Eleven impenetrable particles of unequal masses

Point particles of masses 1, 4, 6, 4, 3, 1, 6, 3, 1, 6 and 4 keep that order in a hard box of length 1. H = −Σ(1/mᵢ)∂ᵢ², and ψ vanishes at every contact, so this is a billiard in an 11-simplex. Bound its ground energy E, in units of π².

Bounds are rounded outwards (lower ones down, upper ones up). Percentages come from the printed bounds.

Equal masses m are free fermions with E = 506/m, and adding mass lowers E, so 253/3 ≤ E ≤ 506.

Let s₀, …, s₁₁ be the gaps. Their product φ is positive, and its local energy Hφ/φ, whose minimum is a lower bound (Barta), is 2/(s₀s₁) + 1/(2s₁s₂) + 1/(3s₂s₃) + 1/(2s₃s₄) + 2/(3s₄s₅) + 2/(s₅s₆) + 1/(3s₆s₇) + 2/(3s₇s₈) + 2/(s₈s₉) + 1/(3s₉s₁₀) + 1/(2s₁₀s₁₁). Apply AM–GM with the weights (8, 3, 3, 4, 3, 7, 2, 4, 7, 2, 5)/48. The resulting monomial is least at s = (8, 11, 6, 7, 7, 10, 9, 6, 11, 9, 7, 5)/96, so π²E ≥ 8×48³/(5⁵·6¹²·7³⁵·8¹⁶·9²¹·10¹⁰·11²²·12¹¹·16⁴·18³·20⁵)^(1/48), or E ≥ 126.8.

Dropping the kinetic energy of every (k + 1)-th particle turns it into a wall that may stand anywhere. A block between walls costs e/length², and by Hölder the blocks together cost at least (Σ∛e)³. Unequal blocks are triangles and tetrahedra, certified by finite elements. Their e and all cube roots are rounded down.

k | frozen particles | blocks' masses and e | cost
1 | 1, 3, 5, 7, 9, 11 | (4) 1/4; (4) 1/4; (1) 1; (3) 1/3; (6) 1/6 | (0.629 + 0.629 + 1 + 0.693 + 0.550)³ ≥ 42.91
1 | 2, 4, 6, 8, 10 | (1) 1; (6) 1/6; (3) 1/3; (6) 1/6; (1) 1; (4) 1/4 | (1 + 0.550 + 0.693 + 0.550 + 1 + 0.629)³ ≥ 86.46
2 | 1, 4, 7, 10 | (4, 6) 1.031; (3, 1) 3.111; (3, 1) 3.111; (4) 1/4 | (1.010 + 1.459 + 1.459 + 0.629)³ ≥ 94.63
2 | 2, 5, 8, 11 | (1) 1; (6, 4) 1.031; (1, 6) 2.475; (1, 6) 2.475 | (1 + 1.010 + 1.352 + 1.352)³ ≥ 104.7
2 | 3, 6, 9 | (1, 4) 2.812; (4, 3) 1.450; (6, 3) 1.214; (6, 4) 1.031 | (1.411 + 1.131 + 1.066 + 1.010)³ ≥ 98.48
3 | 1, 5, 9 | (4, 6, 4) 3.132; (1, 6, 3) 6.416; (6, 4) 1.031 | (1.463 + 1.858 + 1.010)³ ≥ 81.23
3 | 2, 6, 10 | (1) 1; (6, 4, 3) 3.419; (6, 3, 1) 6.090; (4) 1/4 | (1 + 1.506 + 1.826 + 0.629)³ ≥ 122.0
3 | 3, 7, 11 | (1, 4) 2.812; (4, 3, 1) 6.752; (3, 1, 6) 5.925 | (1.411 + 1.890 + 1.809)³ ≥ 133.4
3 | 4, 8 | (1, 4, 6) 5.678; (3, 1, 6) 5.925; (1, 6, 4) 5.857 | (1.784 + 1.809 + 1.802)³ ≥ 157.0

Each particle moves in k of its k + 1 rows, so E ≥ 42.91 + 86.46 ≥ 129.3, E ≥ (94.63 + 104.7 + 98.48)/2 ≥ 148.9 and E ≥ (81.23 + 122.0 + 133.4 + 157.0)/3 ≥ 164.5. From above, try Πsᵃ, with a power a for each gap.

gap | adjacent Σ1/m | a | Σ(1/m)/(2a − 1) | mean s
s₀ | 1 | 3/2 | 1/2 | 4/47 = 0.085
s₁ | 1 + 1/4 = 5/4 | 7/4 | 1/2 | 4.5/47 = 0.096
s₂ | 1/4 + 1/6 = 5/12 | 5/4 | 5/18 | 3.5/47 = 0.074
s₃ | 1/6 + 1/4 = 5/12 | 5/4 | 5/18 | 3.5/47 = 0.074
s₄ | 1/4 + 1/3 = 7/12 | 5/4 | 7/18 | 3.5/47 = 0.074
s₅ | 1/3 + 1 = 4/3 | 7/4 | 8/15 | 4.5/47 = 0.096
s₆ | 1 + 1/6 = 7/6 | 7/4 | 7/15 | 4.5/47 = 0.096
s₇ | 1/6 + 1/3 = 1/2 | 5/4 | 1/3 | 3.5/47 = 0.074
s₈ | 1/3 + 1 = 4/3 | 7/4 | 8/15 | 4.5/47 = 0.096
s₉ | 1 + 1/6 = 7/6 | 7/4 | 7/15 | 4.5/47 = 0.096
s₁₀ | 1/6 + 1/4 = 5/12 | 5/4 | 5/18 | 3.5/47 = 0.074
s₁₁ | 1/4 | 1 | 1/4 | 3/47 = 0.064

With Σ(2a + 1) = 47 and the fourth column's sum, Dirichlet's integral gives π²E ≤ 46×45×(173/36)/4. A polynomial factor improves on it:

degree | terms | E ≤ | excess over 164.5 | time
0 | 1 | 252.0 | 53% | 8 ms
1 | 12 | 249.0 | 51% | 10 ms
2 | 78 | 227.6 | 38% | 20 ms
3 | 364 | 222.1 | 35% | 0.4 s

So 164.5 ≤ E ≤ 222.1, where the lower bound is that of k = 3. The last trial state has the mean gaps (0.089, 0.098, 0.069, 0.070, 0.077, 0.101, 0.097, 0.074, 0.100, 0.097, 0.069, 0.059).